Low levels of the attractive Hellmann potential, bounded by tangent power laws

In the continuum in three dimensions, H = −½∇² + V(r) in atomic units, with V(r) = −(1 + 0.5e^(−2r))/r. A level (n,ℓ) has n radial nodes and angular momentum ℓ. Bound (0,0), (0,1), (1,0), (1,1), (0,3), (2,0), (1,2), (2,1) and (1,3), with errors relative to each level's binding energy.

Bounds are rounded outwards (lower ones down, upper ones up). Errors and gaps come from the printed numbers.

Here V′ = 1/r² + (0.5/r² + 1/r)e^(−2r) is positive, and V″ = −2/r³ − (1 + 2r + 2r²)e^(−2r)/r³. If V is a convex function of h(r), each tangent c + a h lies below V and bounds every level from below, by min–max. Concavity gives upper bounds. Any contact radius t is valid. The tables round the best t, and give the tangent's a and c, the level in the potential a h, and the bound that results. Errors are measured from the middle of the node count's intervals, in the last table.

For h = −1/r, rV″ + 2V′ = −2e^(−2r) is negative, so V is concave in h. Then a = 1 + (0.5 + t)e^(−2t) and c = e^(−2t). The Coulomb levels give E ≤ c − 0.5a²/N², with N = n + ℓ + 1. This is best where t³V′ = t + (0.5t + t²)e^(−2t) equals N².
level | N | t | a | c | level of a h | upper | error
(0,0) | 1 | 0.79 | 1.2657 | 0.2060 | −0.8010 | −0.595 | 10%
(0,1) | 2 | 4 | 1.0015 | 0.00034 | −0.12538 | −0.1250 | 1.3%
(1,0) | 2 | 4 | 1.0015 | 0.0003 | −0.1254 | −0.125 | 11%
(1,1) | 3 | 9 | 1.0000 | 2×10⁻⁸ | −0.055556 | −0.05555 | 0.97%
(0,3) | 4 | 16 | 1.00000000 | 1×10⁻¹⁴ | −0.0312500000 | −0.031249999 | 0.00026%
(2,0) | 3 | 9 | 1.000 | 2×10⁻⁸ | −0.05556 | −0.0555 | 7.4%
(1,2) | 4 | 16 | 1.000000 | 1×10⁻¹⁴ | −0.03125000 | −0.0312499 | 0.025%
(2,1) | 4 | 16 | 1.0000 | 1×10⁻¹⁴ | −0.031250 | −0.03124 | 0.77%
(1,3) | 5 | 25 | 1.00000000 | 2×10⁻²² | −0.0200000000 | −0.019999999 | 0.00033%

For h = −1/r^(3/2), rV″ + 5V′/2 = 0.5/r² + (0.25/r² + 0.5/r − 2)e^(−2r) is positive, so V is convex in h. Then a = 2√t/3 + √t (1 + 2t)e^(−2t)/3 and c = (4t − 1)e^(−2t)/(6t) − 1/(3t). By scaling, E ≥ c + 0.5ε(2a)⁴, where ε is a node-count bound for −∇² − 1/r^(3/2).
level | ε | t | a | c | level of a h | lower | error
(0,0) | −0.29863 | 0.52 | 0.65406 | −0.5187 | −0.4372 | −0.956 | 44%
(0,1) | −0.0026538 | 3.4 | 1.2346 | −0.0974 | −0.0493 | −0.147 | 16%
(1,0) | −0.011156 | 2 | 0.98598 | −0.1560 | −0.0843 | −0.241 | 71%
(1,1) | −0.00043492 | 6.2 | 1.660 | −0.05376 | −0.02642 | −0.0802 | 43%
(0,3) | −0.000032362 | 14.8 | 2.5647 | −0.02252 | −0.01120 | −0.0338 | 8.2%
(2,0) | −0.0014003 | 4.2 | 1.3677 | −0.07922 | −0.03920 | −0.1185 | 98%
(1,2) | −0.000055882 | 12.4 | 2.3476 | −0.02688 | −0.01358 | −0.0405 | 30%
(2,1) | −0.00011355 | 9.8 | 2.087 | −0.03401 | −0.01723 | −0.0513 | 63%
(1,3) | −0.000012278 | 20 | 2.981 | −0.01667 | −0.00776 | −0.0245 | 22%

From below, V ≥ −1.5/r gives E ≥ −1.125/N²: −1.125 for (0,0), −0.282 for (0,1), −0.282 for (1,0), −0.1250 for (1,1), −0.0704 for (0,3), −0.1250 for (2,0), −0.0704 for (1,2), −0.0704 for (2,1) and −0.0450 for (1,3).

A validated node count gives the true levels. They are shown with the gap between the best bounds above, the uncertified mean radius, and the local power 1 + rV″/V′ there:
level | E between | envelope gap | ⟨r⟩ | power
(0,0) | −0.6644 and −0.6643 | 54% | 1.19 | −1.23
(0,1) | −0.12667 and −0.12666 | 17% | 4.91 | −1.00
(1,0) | −0.1407 and −0.1406 | 82% | 5.35 | −1.00
(1,1) | −0.056095 and −0.056094 | 44% | 12.4 | −1.00
(0,3) | −0.03125009 and −0.03125007 | 8.2% | 18.0 | −1.00
(2,0) | −0.05996 and −0.05995 | 105% | 12.5 | −1.00
(1,2) | −0.03125785 and −0.03125784 | 30% | 21.0 | −1.00
(2,1) | −0.031484 and −0.031483 | 64% | 22.8 | −1.00
(1,3) | −0.02000007 and −0.02000006 | 22% | 31.5 | −1.00

Of the eight steps between these levels in order of energy, the envelopes prove (0,0) < (1,0), (0,1) < (2,0), (1,1) < (2,1) and (0,3) < (1,3). Concavity in −1/r itself (Baumgartner–Grosse–Martin) puts (1,0) below (0,1), (2,0) below (1,1), (1,2) below (0,3) and (2,1) below (1,2), in fact by 0.014, 0.0039, 7.8×10⁻⁶ and 0.00023.